Local-energy lower bounds in the M = 0⁺ sector of charges −2, −1, +5 with masses 1, 4, 2 in a plane

Particles 1, 2 and 3 have charges −2, −1, +5 and masses 1, 4, 2, and move in a continuous plane, with 1/r potentials. With ħ = 1,
H = p₁²/2 + p₂²/8 + p₃²/4 − 10/r₁ − 5/r₂ + 2/r₁₂,
where r₁ and r₂ are measured from particle 3 and p₃ = −p₁ − p₂.
The M = 0⁺ sector has angular momentum 0 and even parity under reflection. Its continuum starts at E∞ = −400/3, the 1s energy of the pair (1, 3), whose reduced mass is 2/3. Bound the bottom E₁ of its spectrum from below without knowing any higher level, with gaps relative to the binding energy B = E∞ − E₁.

Bounds and the final range are rounded outwards (lower ends down, upper ends up). Gaps come from the printed numbers.

Barta's inequality. Take φ = exp(−S), which needn't be normalizable. Writing ψ = φf gives ⟨H⟩ = ∫ |φ|² Σᵢ|∇ᵢf|²/(2mᵢ) + ⟨Hφ/φ⟩, so E₁ is at least the infimum of the local energy Hφ/φ = V + Σᵢ(ΔᵢS − |∇ᵢS|²)/(2mᵢ). The poles of the potential V cancel if S's slope in each distance is exactly that pair's reduced mass times its attraction, divided by ½ (in a plane), here (2/3) × 10/0.5, (4/3) × 5/0.5 and −0.8 × 2/0.5. That gives S₀ = (40/3)r₁ + (40/3)r₂ − 3.2r₁₂ and, with θᵢ the angle at particle i,
Hφ/φ = −206.4 + (128/3) cos θ₁ + (32/3) cos θ₂ − (800/9) cos θ₃.
This is least on a straight line, since a stationary triangle would need all three cosines' coefficients to share a strict sign. With particle 1, 2 or 3 in the middle it is −14728/45, −11848/45 or −2888/45, so E₁ ≥ −14728/45. Dropping the repulsion and p₃² gives −400, which is worse. From above, 126 Hylleraas terms give E₁ ≤ −174.53, which sets the scale B ≈ 41.20.

Cubic corrections. Take S = S₀ + P/(ℓ² + r₁² + r₂²) with ℓ = 0.2, where the cubic P leaves those slopes unchanged wherever two particles meet. Hφ/φ is concave in P, so the best P solves a convex problem. Its terms were dropped one at a time, always the one least missed on a sample of triangles. The table admits them in the reverse order, and gives the best bound so far:
term added | E₁ ≥ | gap/B
r₁₂² | −14728/45 | 3.7
r₂(r₁² − r₁₂²) | −277 | 2.5
r₁³ | −252.4 | 1.9
r₂³ | −251.2 | 1.9
r₁₂³ | −250.1 | 1.8
[r₁r₂(r₁ + r₂ − r₁₂) + r₁₂(r₁² + r₂²)/2] | −248.3 | 1.8
r₁(r₂² − r₁₂²) | −239.3 | 1.6
r₁₂(r₁² − r₂²) | −236.8 | 1.5
r₁² | −234.1 | 1.4
r₂² | −232.3 | 1.4
With all the terms, ℓ = 0.02 gives −262.9, ℓ = 0.04 gives −248.7, ℓ = 0.08 gives −236.2 and ℓ = 0.5 gives −258.6.

Certificates. Clearing denominators turns Hφ/φ − E into a polynomial of degree 11, and its Bernstein coefficients are checked to be nonnegative on boxes of size and shape that cover all triangles, however large. With P's coefficients rounded, which can cost a little,
P = 0.84r₁₂² − 3.6r₂(r₁² − r₁₂²) proves E₁ ≥ −277;
P = 1.36r₁₂² − 2.45r₁³ − 1.91r₂(r₁² − r₁₂²) proves E₁ ≥ −252.5;
P = 0.27r₁² + 0.42r₂² + 1.4r₁₂² − 6.2r₁³ − 10r₂³ − 4.3r₁₂³ − 5.6r₁(r₂² − r₁₂²) − 3.8r₂(r₁² − r₁₂²) − 4r₁₂(r₁² − r₂²) + 5.8[r₁r₂(r₁ + r₂ − r₁₂) + r₁₂(r₁² + r₂²)/2] proves E₁ ≥ −235.1. On a few triangles, the local energy of S₀ compares as follows with that for the last P, whose three parts use the unrounded slopes:
r₁, r₂, r₁₂ | Hφ/φ for S₀ | S's three slopes | V | terms linear in S | quadratic term | Hφ/φ
0.07, 0.14, 0.07 | −327 | 12.7, 8.42, 2.00 | −150 | 189 | −182 | −143
0.07, 0.35, 0.28 | −327 | 12.9, 3.11, 5.37 | −150 | 146 | −101 | −105
0.07, 0.35, 0.42 | −64 | 13.4, 4.55, 3.04 | −152 | 129 | −162 | −185
0.14, 0.07, 0.07 | −263 | 9.32, 13.2, 0.447 | −114.3 | 106.7 | −194.5 | −202.1
0.21, 0.28, 0.35 | −172 | 8.50, 7.22, 3.69 | −60 | 5 | −106 | −161
0.28, 0.35, 0.07 | −327 | 12.8, 5.92, −0.173 | −21.4 | 61.1 | −176.3 | −136.6
0.35, 0.14, 0.28 | −228 | 4.73, 14.4, 1.66 | −57 | 43 | −124 | −138
0.42, 0.56, 0.7 | −172 | 9.08, 7.74, 1.55 | −29.9 | −0.8 | −96.6 | −127.3

What holds the cubic bound down at ℓ = 0.2. The dual optimum (uncertified) is a distribution over the triangles where Hφ/φ is least. Each row merges nearby triangles and shows the heaviest:
weight | r₁, r₂, r₁₂
35% | 0.075, 0.140, 0.188
33% | 0.0379, 0.0379, ≈ 0 (flat)
14% | 0.0842, 0.0138, 0.0704 (flat)
7% | infinitely large, as 1.00 : 1.00 : ≈ 0 (flat)
7% | infinitely large, as ≈ 0 : 1.00 : 1.00 (flat)
4% | ≈ 0, 0.0864, 0.0864 (flat)
< 1% | all others

Higher degrees. Take S = S₀ + P/(ℓ² + r₁² + r₂²)ⁿ, with P of degree 2n + 1 and ℓ from a coarse scan:
n | coefficients | ℓ | E₁ ≥ | gap/B | seconds
1 | 10 | 0.2 | −232.3 | 1.4 | 1
2 | 40 | 0.1 | −184.43 | 0.24 | 5
3 | 98 | 0.08 | −176.64 | 0.051 | 40
So −176.64 ≤ E₁ ≤ −174.53. The binding energy lies between 41.19 and 43.31.